Saturation field of competing exchange on the J₁–J₂–J₃ honeycomb lattice, J = (−1, 1, 0.8)

Spins 1/2 sit on the infinite J₁–J₂–J₃ honeycomb lattice. Its 2D cell has two sites (A1, A2), and A2(−1,0) is A2 shifted by (−1,0) cells. Each cell's twelve bonds form three symmetry classes:
class 1, J₁ = −1: A1–A2, A1–A2(−1,0), A1–A2(0,−1) (first neighbours, making a connected net)
class 2, J₂ = 1: A1–A1(1,0), A1–A1(0,1), A1–A1(1,−1), A2–A2(1,0), A2–A2(0,1), A2–A2(1,−1) (second neighbours, making separate nets)
class 3, J₃ = 0.8: A1–A2(1,−1), A1–A2(−1,1), A1–A2(−1,−1) (third neighbours, making separate nets)
H = Σ J Sᵢ·Sⱼ − h Σ Sᶻᵢ counts each bond once, with ħ = 1. Bound h*, the least h at which the fully polarized state is a ground state.

Bounds are rounded outwards (lower ones down, upper ones up), and a tiny safety margin can shift even round values. Gaps come from the printed bounds.

Let p₁, p₂, p₃ average the singlet projector Π = 1/4 − S·S by class, and n average ν = 1/2 − Sᶻ. A cell's energy exceeds the polarized state's by 3p₁ − 6p₂ − 2.4 p₃ + 2hn. Since 0 ≤ Πᵢⱼ ≤ νᵢ + νⱼ, and the antiferromagnetic couplings sum to 8.4 at A1, h* ≤ 8.4.

Give a magnon, or one flipped spin, the amplitudes u = 1, 1 on A1, A2, changing sign with each step along the second axis. A bond's Π is then (Δu)²/2, and by class Σ(Δu)² is 4, 4 × 2² = 16 and 3 × 2² = 12. So h* ≥ (−4 + 16 + 0.8 × 12)/(2 × 2) = 27/5 = 5.4.

A search for compact bound states of two, three or four magnons found none that beats one magnon.

Spread the coefficients of 3p₁ − 6p₂ − 2.4 p₃ + 2hn over a cluster to make an operator W, perhaps with added terms whose weights cancel over equivalent places. If W ≥ 0, then summing its symmetry copies shows that no state lies below the polarized one, so h* ≤ h. Here are four of 46 clusters tried with tuned weights, each the best trade-off of bound and simplicity in its size range, except II, picked as a weaker contrast:
I, A1 with four of its twelve neighbours: A1, A2, A2(−1,0), A2(0,−1), A2(−1,−1)
II, a 6-site simplex: A1, A2, A1(1,0), A2(0,−1), A1(1,−1), A2(1,−1)
III, A1 with six of its twelve neighbours: A1, A2, A2(−1,0), A2(0,−1), A2(1,−1), A2(−1,1), A2(−1,−1)
IV, a triangle with six of its 16 neighbours: A1, A2, A1(1,0), A2(0,−1), A2(1,−1), A2(1,0), A2(−1,0), A2(0,1), A2(−1,1)
The table has the best h at which a search by Newton's method certified each, to 0.001, with the number of free weights in brackets.
cluster | sites | equal weights | tuned weights | added pair terms | added three-site terms | gap relative to 5.400 | seconds
I | 5 | 8.231 | 5.629 (6) | 5.462 (12) | 5.457 (18) | 1.1% | 0.7
II | 6 | 6.151 | none free | none free | none free | 14% | 0.5
III | 7 | 6.687 | 5.471 (3) | 5.453 (5) | 5.447 (6) | 0.87% | 2
IV | 9 | 6.542 | 5.411 (14) | 5.401 (42) | not run | 0.019% | 1

At h = 5.48, number the sites of III from 1 to 7 and share out these weights evenly:
Π, class 1, total 3: 3 over 1–2, 1–3, 1–4
Π, class 2, total −6: −4.29 over 2–3, 2–4, 3–4; −1.71 over 2–5, 2–6, 3–6, 3–7, 4–5, 4–7
Π, class 3, total −2.4: −2.4 over 1–5, 1–6, 1–7
ν, total 10.96: 1.6 over 1; 5.93 over 2, 3, 4; 3.43 over 5, 6, 7
With 1 to 6 flipped spins, W's lowest levels are 0.0022, 0.0034, 0.76, 1.7, 4.1, 7.0, and no other sector of flipped spins goes below the least of them. Interval Cholesky factorization proves W ≥ 0.0021 outside the polarized state, where it vanishes, so h* ≤ 5.48. The table's 5.471 comes from a separate certificate at that h, with the weights tuned to seven decimals.

The best upper bound is the table's entry for IV with added pair terms, whose certificate isn't printed. So 5.400 ≤ h* ≤ 5.401. The two sides are only 0.001 apart.